A relativistic kinetic energy with a cubic-plus-quartic potential on the line

(a) A particle on the line has H = √(p² + M²) + V with M = 0 and V = x⁴ + 9|x|³ (ħ = c = 1). Enclose its lowest energy E₀ among odd states.
(b) As in (a), with M = 1/2.
(c) As in (a), with M = 2.

Bounds are rounded outwards (lower ones down, upper ones up), and Kato's constant is rounded down. Gaps and percentages come from the rounded numbers as printed.

(a) Writing ψ = xf(|x|) makes f a radial function in 3 dimensions, on which |p| acts as it does there. As e^(−t|p|) preserves positivity, Barta's |p| ≥ (|p|φ)/φ holds for φ > 0. On the Poisson kernel b(b² + x²)^(−2), and on its integral over b, |p| acts as −∂/∂b. Take x > 0, since all terms are even.

Kato's inequality has the constant 2/π > 5/8 here, so |p| ≥ (5/8)/x. With U = V + (5/8)/x,
  x(U − 43/20) = x⁵ + 9x⁴ − 43x/20 + 5/8 = (x − 2/5)²(x³ + 49x²/5 + 192x/25 + 1051/1000) + (141/40)(x − 9/25)² ≥ 0
so E₀ ≥ 43/20 = 2.15.

φ = (1/4 + x²)^(−1) gives |p| ≥ 1/(1/4 + x²). With U = V + 1/(1/4 + x²),
  (4x² + 1)(U − 3) = 4x⁶ + 36x⁵ + x⁴ + 9x³ − 12x² + 1 = x(x − 2/5)²(4x³ + 196x²/5 + 793x/25 + 3513/125) + (676/125)(x − 5/12)² + 94x/9375 + 11/180 ≥ 0
so E₀ ≥ 3.

φ = (9/16 + x²)^(−2) gives |p| ≥ (9/4 − 4x²/3)/(9/16 + x²). With U = V + (9/4 − 4x²/3)/(9/16 + x²),
  (16x² + 9)(U − 27/8) = 16x⁶ + 144x⁵ + 9x⁴ + 81x³ − 226x²/3 + 45/8 = (x − 5/12)²(16x⁴ + 472x³/3 + 15744x²/125 + 3888x/25 + 162/5) + 4268x⁴/375 + 4219x³/1350 ≥ 0
so E₀ ≥ 27/8 > 3.37.

Upper bound. The state f = e^(−a²x²/2) has ⟨H⟩ = 2a/√π + 15/(4a⁴) + 36/(√π·a³). That is least near a = 2.77, and a = 3 gives E₀ ≤ 6/√π + 5/108 + 4/(3√π) = 5/108 + 22/(3√π) < 4.19.

So 3.37 ≤ E₀ ≤ 4.19, a gap of 20% of the height above M + min V (4.14). Numerically (uncertified) E₀ ≈ 4.142. On the same scale the lower bounds 2.15, 3.00 and 3.37 miss it by 48%, 28% and 19%, and the upper by 1.2%.

(b) By Cauchy–Schwarz, √(p² + M²) ≥ k|p| + M√(1 − k²) for 0 ≤ k ≤ 1.

Kato's inequality has the constant 2/π > 5/8 here, so |p| ≥ (5/8)/x. With k = 24/25 and U = V + (24/25)((5/8)/x),
  x(U − 2) = x⁵ + 9x⁴ − 2x + 3/5 = x(x − 1/3)²(x² + 29x/3 + 19/3) + (85/27)(x − 73/170)² + 179/9180 ≥ 0
so E₀ ≥ 2 + 7/50 = 107/50 = 2.14.

φ = (1/4 + x²)^(−1) gives |p| ≥ 1/(1/4 + x²). With k = 24/25 and U = V + (24/25)(1/(1/4 + x²)),
  (4x² + 1)(U − 44/15) = 4x⁶ + 36x⁵ + x⁴ + 9x³ − 176x²/15 + 68/75 = (x − 2/5)²(4x⁴ + 196x³/5 + 793x²/25 + 3513x/125 + 17/3) + x²/125 + 344x/9375 ≥ 0
so E₀ ≥ 44/15 + 7/50 = 461/150 > 3.07.

φ = (9/16 + x²)^(−2) gives |p| ≥ (9/4 − 4x²/3)/(9/16 + x²). With k = 24/25 and U = V + (24/25)((9/4 − 4x²/3)/(9/16 + x²)),
  (16x² + 9)(U − 82/25) = 16x⁶ + 144x⁵ + 9x⁴ + 81x³ − 1824x²/25 + 126/25 = (x − 2/5)²(16x⁴ + 784x³/5 + 3297x²/25 + 315x/2 + 63/2) + 979x³/250 + 549x²/1250 ≥ 0
so E₀ ≥ 82/25 + 7/50 = 171/50 = 3.42.

Upper bound. The state f = e^(−a²x²/2) has ⟨H⟩ ≤ √(3a²/2 + 1/4) + 15/(4a⁴) + 36/(√π·a³), by concavity of the root. That is least near a = 2.72, and a = 8/3 gives E₀ ≤ √393/6 + 1215/16384 + 243/(128√π) < 4.45.

So 3.42 ≤ E₀ ≤ 4.45, a gap of 28% of the height above M + min V (3.69). Numerically (uncertified) E₀ ≈ 4.192. On the same scale the lower bounds 2.14, 3.07 and 3.42 miss it by 56%, 30% and 21%, and the upper by 7.0%.

(c) Kato's inequality has the constant 2/π > 5/8 here, so |p| ≥ (5/8)/x. With k = 3/5 and U = V + (3/5)((5/8)/x),
  x(U − 113/81) = x⁵ + 9x⁴ − 113x/81 + 3/8 = (x − 1/3)²(x³ + 29x²/3 + 19x/3 + 85/27) + 49/1944 ≥ 0
so E₀ ≥ 113/81 + 8/5 = 1213/405 > 2.99.

φ = (1/4 + x²)^(−1) gives |p| ≥ 1/(1/4 + x²). With k = 4/5 and U = V + (4/5)(1/(1/4 + x²)),
  (4x² + 1)(U − 101/40) = 4x⁶ + 36x⁵ + x⁴ + 9x³ − 101x²/10 + 27/40 = (x − 3/8)²(4x⁴ + 39x³ + 475x²/16 + 128x/5 + 24/5) + 29x³/160 + 641x²/5120 ≥ 0
so E₀ ≥ 101/40 + 6/5 = 149/40 > 3.72.

φ = (4/9 + x²)^(−2) gives |p| ≥ (2 − 3x²/2)/(4/9 + x²). With k = 4/5 and U = V + (4/5)((2 − 3x²/2)/(4/9 + x²)),
  (9x² + 4)(U − 73/25) = 9x⁶ + 81x⁵ + 4x⁴ + 36x³ − 927x²/25 + 68/25 = x(x − 2/5)²(9x³ + 441x²/5 + 1828x/25 + 10048/125) + (1941/125)(x − 5/12)² + 491x/6250 + 29/1200 ≥ 0
so E₀ ≥ 73/25 + 6/5 = 103/25 = 4.12.

Upper bound. The state f = e^(−a²x²/2) has ⟨H⟩ ≤ √(3a²/2 + 4) + 15/(4a⁴) + 36/(√π·a³), by concavity of the root. That is least near a = 2.81, and a = 3 gives E₀ ≤ √70/2 + 5/108 + 4/(3√π) < 4.99.

So 4.12 ≤ E₀ ≤ 4.99, a gap of 31% of the height above M + min V (2.79). Numerically (uncertified) E₀ ≈ 4.791. On the same scale the lower bounds 2.99, 3.72 and 4.12 miss it by 65%, 38% and 24%, and the upper by 7.1%.